An electron in a nanocrystal of tetrahedral symmetry with 30 facets

In nm, the crystal is cut out by x ≤ 3, x + y ≤ 5 and 2x + y + z ≤ 9, with their images under permutations of x, y and z and changes of two signs. Bound the lowest eigenvalue λ of the continuum −∇² with hard walls, and the confinement energy 38.1λ/m meV for an effective mass of m = 0.25 electron masses.

Bounds are rounded outwards (lower ones down, upper ones up). Gaps, percentages and energies in meV come from the printed bounds.

facet | copies | corners | area | distance from (0, 0, 0) | copies×area/distance
x = 3 | 6 | (3, −2, −1), (3, −1, −2), (3, 2, −2), (3, 2, 1), (3, 1, 2), (3, −2, 2) | 15 | 3 | 30
x + y = 5 | 12 | (3, 2, −2), (5/2, 5/2, −5/2), (2, 3, −2), (2, 3, 1), (5/2, 5/2, 3/2), (3, 2, 1) | 7√2/2 | 5√2/2 | 84/5
2x + y + z = 9 | 12 | (3, 2, 1), (5/2, 5/2, 3/2), (9/4, 9/4, 9/4), (5/2, 3/2, 5/2), (3, 1, 2) | 5√6/8 | 3√6/2 | 5

The volume is 90 + 70 + 45/2 = 365/2, and a ball of that volume has a lower level (Faber–Krahn), so λ ≥ 0.7971. A trial state that is constant on scaled copies of the surface gives λ ≤ π²Σ(area/distance)/(3×volume) ≈ π²×51.800/(3×182.50), at most 0.9338.

The section at height z or −z has the area S = 34 for 0 ≤ z ≤ 1, 32 + 4z − 2z² for 1 ≤ z ≤ 3/2, 35 − 2z²/3 for 3/2 ≤ z ≤ 2, 51 − 4z − 8z²/3 for 2 ≤ z ≤ 9/4, 24 + 20z − 8z² for 9/4 ≤ z ≤ 5/2 and 99 − 40z + 4z² for 5/2 ≤ z ≤ 3. By Faber–Krahn in the plane it costs at least V = (2.4048255…)²π/S, so the lowest level of −f″ + Vf is a lower bound. With each slab's least V, integrate −f″ + Vf = 0.813f downwards from f(3) = 0:

down to z | largest S | V ≥ | −f′/f
2.8 | 18.36 | 0.989 | 5.01
2.6 | 22.04 | 0.824 | 2.50
2.4 | 25.92 | 0.700 | 1.65
2.2 | 29.29 | 0.620 | 1.21
2 | 32.33 | 0.561 | 0.934
1.8 | 32.84 | 0.553 | 0.743
1.6 | 33.29 | 0.545 | 0.600
1.4 | 33.68 | 0.539 | 0.486
1.2 | 33.92 | 0.535 | 0.392
1 | 34.00 | 0.534 | 0.312
0.8 | 34.00 | 0.534 | 0.240
0.6 | 34.00 | 0.534 | 0.176
0.4 | 34.00 | 0.534 | 0.116
0.2 | 34.00 | 0.534 | 0.059
0 | 34.00 | 0.534 | 0.0025

With no node and f still growing at the middle, λ ≥ 0.813. Among states even under x ↔ y and x ↔ −y, Liu's Crouzeix–Raviart bound (15072 faces) puts the first two levels above 0.784 and 1.47. Given the second, Lehmann–Goerisch turns each Ritz upper bound into a lower one, here with polynomials on 110 tetrahedra:

degree | functions | lower | upper | gap/upper | time
2 | 124 | 0.813 | 0.875 | 7.1% | 30 ms
3 | 443 | 0.8461 | 0.8482 | 0.25% | 70 ms
4 | 1080 | 0.84707 | 0.84762 | 0.065% | 0.2 s
6 | 3748 | 0.847368 | 0.847445 | 0.0091% | 0.9 s

With 0.847368 ≤ λ ≤ 0.847445, the energy is 129.138 to 129.151 meV, of which Faber–Krahn proves 94% and the slices 96%. The lowest level that is odd under x ↔ y lies in [1.7066, 1.7113], by the same method, so it is 130.93 to 131.67 meV higher.